Lowest level of a polyomino of 15 squares with free and repulsive walls

· A · · · ·
· B · · · ·
C D E F G H
I J K L M ·
· · N O · ·

In the union of these 15 unit squares, a particle has the energy ∫|∇ψ|² + ∮αψ², so that ∂ψ/∂n + αψ = 0 on the boundary. Here α = 1 along the right of H and the bottom of H; and α = 0 (free, or Neumann) on every other wall. Bound the lowest eigenvalue λ, in the continuum. How does λ respond to a change of one wall?

Bounds are rounded outwards (lower ones down, upper ones up). Gaps come from the printed bounds.

A constant ψ gives λ ≤ (1×2)/15 = 2/15. Along a straight run of squares, the energy per unit probability is at least the lowest level of an interval with the same length and end coefficients.

direction | runs | length | α at the ends | level ≥
along x | A, B | 1 | 0, 0 | 0
along x | CDEFGH | 6 | 0, 1 | 0.0505
along x | IJKLM | 5 | 0, 0 | 0
along x | NO | 2 | 0, 0 | 0
along y | ABDJ | 4 | 0, 0 | 0
along y | CI, GM | 2 | 0, 0 | 0
along y | EKN, FLO | 3 | 0, 0 | 0
along y | H | 1 | 0, 1 | 0.7401

No square's two runs are cheaper than A's, so slicing gives only λ ≥ 0.

From above, try a piecewise bilinear ψ with these corner values:

 · 19 19  ·  ·  ·  ·
 · 19 19  ·  ·  ·  ·
18 18 17 15 12  8  4
18 18 17 15 12  8  2
18 18 16 15 13 11  ·
 ·  · 15 15 15  ·  ·

Summed over A to O, ∫|∇ψ|² = (0 + 16 + 0 + 6 + 24 + 54 + 96 + 160 + 0 + 16 + 16 + 40 + 82 + 4 + 16)/6 = 265/3 and ∫ψ² = (12996 + 11998 + 11664 + 11028 + 9228 + 6588 + 3648 + 1168 + 11664 + 10720 + 8938 + 6826 + 4396 + 8374 + 7576)/36 = 31703/9. The integral of ψ² is 112/3 where α = 1. So λ ≤ 1131/31703 ≤ 0.03568.

Hersch's method gives each shared edge its own number p, and adds p∫ψ² over that edge to the energy on one side and −p∫ψ² on the other, which changes nothing in total. Each square then separates into intervals with these Robin coefficients at their ends (α at walls), and λ is at least the lowest square's level. The table gives each interval's two coefficients and its ground state, with rounded constants and coordinates measured within the square, and adds up the exact levels, each rounded down.

square | x ends: ground state | y ends: ground state | level ≥
A | (0, 0): 1 | (0.029, 0): cos(0.169(1−y)) | 0.0287
B | (0, 0): 1 | (0.06, −0.029): cos(0.170y − 0.34) | 0.0289
C | (0, 0.019): cos(0.137x) | (0.01, 0): cos(0.0998(1−y)) | 0.0188 + 0.0099 = 0.0287
D | (−0.019, 0.102): cos(0.281x + 0.068) | (0.012, −0.06): cosh(0.223y + 0.054) | 0.0788 − 0.0496 = 0.0292
E | (−0.102, 0.148): cos(0.174x + 0.53) | (−0.001, 0): cosh(0.0316(1−y)) | 0.0304 − 0.0011 = 0.0293
F | (−0.148, 0.254): cos(0.257x + 0.52) | (−0.036, 0): cosh(0.191(1−y)) | 0.0660 − 0.0365 = 0.0295
G | (−0.254, 0.87): sin(0.571(1−x) + 0.58) | (−0.271, 0): cosh(0.545(1−y)) | 0.3264 − 0.2974 = 0.0290
H | (−0.87, 1): sinh(0.843(1−x) + 1.2) | (1, 0): cos(0.860(1−y)) | −0.7106 + 0.7401 = 0.0295
I | (0, 0.04): cos(0.199x) | (0, −0.01): cosh(0.100y) | 0.0394 − 0.0101 = 0.0293
J | (−0.04, 0.085): cos(0.202x + 0.20) | (0, −0.012): cosh(0.110y) | 0.0409 − 0.0121 = 0.0288
K | (−0.085, 0.1): cos(0.0804x + 0.81) | (0.022, 0.001): cos(0.151y − 0.14) | 0.0064 + 0.0228 = 0.0292
L | (−0.1, 0.204): cos(0.284x + 0.34) | (−0.084, 0.036): cosh(0.228(1−y) + 0.16) | 0.0807 − 0.0519 = 0.0288
M | (−0.204, 0): cosh(0.468(1−x)) | (0, 0.271): cos(0.498y) | −0.2187 + 0.2481 = 0.0294
N | (0, 0.052): cos(0.226x) | (0, −0.022): cosh(0.149y) | 0.0511 − 0.0222 = 0.0289
O | (−0.052, 0): cosh(0.230(1−x)) | (0, 0.084): cos(0.286y) | −0.0530 + 0.0816 = 0.0286

Hence λ ≥ 0.0286, set by O. Subdividing tightens this. Each row below uses the optimal p on its grid for the lower bound, and Rayleigh–Ritz with piecewise biquadratic functions for the upper one. Graded parts grow as 1:3:5:… from both ends.

parts per side | numbers p | functions | lower | upper | gap/upper | time
1 | 19 | 83 | 0.0291 | 0.0322 | 9.6% | 10 ms
2 equal | 98 | 285 | 0.0303 | 0.0318 | 4.7% | 20 ms
4 graded | 436 | 1049 | 0.03115 | 0.03155 | 1.3% | 50 ms
8 graded | 1832 | 4017 | 0.03140 | 0.03151 | 0.35% | 0.2 s
16 graded | 7504 | 15713 | 0.031470 | 0.031497 | 0.086% | 0.9 s

With a single wall changed, the same two methods give these enclosures of λ, for seven of the 14 walls.

wall | α | lower | upper
bottom of H | 1 → 0 | 0.02207 | 0.02209
right of H | 1 → 0 | 0.02589 | 0.02594
top of EFGH | 0 → ∞ | 0.2103 | 0.2176
top of A | 0 → ∞ | 0.07391 | 0.07400
left of CI | 0 → ∞ | 0.1350 | 0.1353
bottom of NO | 0 → ∞ | 0.1035 | 0.1037
left of AB | 0 → ∞ | 0.1325 | 0.1356